Building a superpotential for a linear potential with a Yukawa centre, one function at a time

In the continuum in three dimensions, H = −∇² + V(r) (ħ = 1, mass ½), with V(r) = r − 4e^(−2r)/r. Bound the lowest level E with ℓ = 0 and with ℓ = 1 by factorizing H. Errors are relative to the kinetic energy.

Bounds are rounded outwards (lower ones down, upper ones up). Errors come from the printed numbers, unless stated otherwise.

For ℓ = 0 and any φ(r), let A = d/dr − 1/r + φ. On reduced radial functions H = A†A + L, where L = V + φ′ + 2φ/r − φ², so E ≥ inf L (Barta), as A†A ≥ 0. If the solution of Au = 0 has a finite norm and energy, it gives the upper bound ⟨L⟩. Maximizing inf L is a convex problem. Of 32 candidate terms, each step adds the one that does best and can be rounded and proved in interval arithmetic, with near ties going to the shorter formula. A few of the others, picked by rank, are compared with it, using unrounded and uncertified optima. The tables give each step's bounds, L at a few radii, and the time to round and prove the lower bound. Errors are measured from the middle of the node count's interval.

1. Alone, 1/(2 + r) leaves an error of 12%. Using e^(−0.5r) instead would make it 1.6 times as large, and using a constant instead would make it 3.6 times as large. With φ = 4/(2 + r), L = r + 8/(r(2 + r)) − 20/(2 + r)² − 4e^(−2r)/r ≥ 0.75, tightest at r ≈ 0.52. Here u = r (2 + r)⁻⁴.
2. Adding e^(−0.5r) removes 79% of the error. That gain would be 53% as large with r/√(4 + r²), 34% with r e^(−0.5r) and under 1% with 1/r. With φ = 11/(2 + r) − 3.5e^(−0.5r), L = r + 22/(r(2 + r)) − 7e^(−0.5r)/r + 1.75e^(−0.5r) − 132/(2 + r)² + 77e^(−0.5r)/(2 + r) − 12.25e^(−r) − 4e^(−2r)/r ≥ 1, tightest at r ≈ 0 and 1.0. Here u = r (2 + r)⁻¹¹ exp(−7e^(−0.5r)).
3. Adding r e^(−0.25r²) removes 80% of the error. That gain would be 86% as large with r/(4 + r²), 61% with 1/(1 + r) and 20% with 1/r. With φ = 14.7/(2 + r) − 5.31e^(−0.5r) − 0.139r e^(−0.25r²), φ′ = −14.7/(2 + r)² + 2.655e^(−0.5r) + 0.0695(r² − 2)e^(−0.25r²) and L ≥ 1.053, tightest at r ≈ 0.39 and 1.3.
4. Adding 1/(0.5 + r) removes 82% of the error. That gain would be 95% as large with e^(−5r). With φ = 15.3/(2 + r) − 5.502e^(−0.5r) − 0.1869r e^(−0.25r²) − 0.0739/(0.5 + r), φ′ = −15.3/(2 + r)² + 2.751e^(−0.5r) + 0.09345(r² − 2)e^(−0.25r²) + 0.2956/(1 + 2r)² and L ≥ 1.0639, tightest at r ≈ 0.26, 0.82 and 2.0.

A validated node count gives 1.066320 < E < 1.066321, with a kinetic energy near 2.68.
step | lower | error | upper | error | L(0.1) | L(0.4) | L(0.83) | L(1.5) | L(3) | time
1 | 0.75 | 12% | 1.46 | 15% | 0.91 | 0.77 | 0.82 | 1.26 | 2.73 | 10 ms
2 | 1 | 2.5% | 1.0749 | 0.32% | 1.053 | 1.068 | 1.010 | 1.063 | 1.880 | 30 ms
3 | 1.053 | 0.50% | 1.06662 | 0.011% | 1.362 | 1.054 | 1.057 | 1.054 | 1.265 | 70 ms
4 | 1.0639 | 0.090% | 1.06643 | 0.0041% | 1.0738 | 1.0648 | 1.0640 | 1.0675 | 1.172 | 80 ms

Refitting without one term multiplies the final unrounded error by 76 (1/(2 + r)), 63 (e^(−0.5r)), 16 (r e^(−0.25r²)) and 5.7 (1/(0.5 + r)). At step 3 the dual optimum (uncertified), the lowest-energy distribution that these terms can't rule out, puts probabilities 0.46 and 0.54 at r ≈ 0.362 and 1.36. Its ⟨r⟩ ≈ 0.901 and ⟨V⟩ ≈ −1.67 compare with the true 0.928 and −1.62.

For ℓ = 1, L = V + φ′ + 4φ/r − φ².

1. Alone, √(5 + r) leaves an error of 20%. Using a constant instead would make it 1.2 times as large, and using 1/(5 + r) instead would make it 1.8 times as large. With φ = 0.45√(5 + r), L = −1.0125 + 0.7975r + 1.8√(5 + r)/r + 0.225/√(5 + r) − 4e^(−2r)/r ≥ 2.99, tightest at r ≈ 2.2. Here u = r² exp(−0.3(5 + r)^(3/2)).
2. Adding r e^(−r) removes 91% of the error. That gain would be 90% as large with r/(1 + r²). With φ = 0.53√(5 + r) − 1.24r e^(−r), L = −1.4045 + 0.7191r + 2.12√(5 + r)/r + 0.265/√(5 + r) + 1.3144r√(5 + r)e^(−r) − 6.2e^(−r) + 1.24r e^(−r) − 4e^(−2r)/r − 1.5376r²e^(−2r) ≥ 3.22, tightest at r ≈ 2.5. Here u = r² exp(−53(5 + r)^(3/2)/150 − 1.24e^(−r) − 1.24r e^(−r)).
3. Adding a constant removes 22% of the error. That gain would be 90% as large with r e^(−4r²). With φ = 0.7√(5 + r) − 1.04r e^(−r) − 0.504, L = −2.016/r − 2.704016 + 0.51r + 2.8√(5 + r)/r + 0.7056√(5 + r) + 0.35/√(5 + r) + 1.456r√(5 + r)e^(−r) − 5.2e^(−r) − 0.00832r e^(−r) − 4e^(−2r)/r − 1.0816r²e^(−2r) ≥ 3.225, tightest at r ≈ 2.5.

A validated node count gives 3.242558 < E < 3.242559, with a kinetic energy near 1.28.
step | lower | error | upper | error | L(0.5) | L(1.3) | L(2) | L(2.9) | L(4) | time
1 | 2.99 | 20% | 3.276 | 2.6% | 4.98 | 3.36 | 3.01 | 3.12 | 3.60 | 20 ms
2 | 3.22 | 1.8% | 3.2441 | 0.12% | 3.478 | 3.226 | 3.227 | 3.233 | 3.408 | 20 ms
3 | 3.225 | 1.4% | 3.24354 | 0.077% | 3.293 | 3.235 | 3.232 | 3.235 | 3.383 | 30 ms

At step 3 the dual optimum (uncertified), the lowest-energy distribution that these terms can't rule out, puts probabilities 0.18 and 0.82 at r ≈ 0.818 and 2.44. Its ⟨r⟩ ≈ 2.15 and ⟨V⟩ ≈ 1.97 compare with the true 2.11 and 1.97.

These factorizations alone put the excitation energy between 2.158 and 2.180.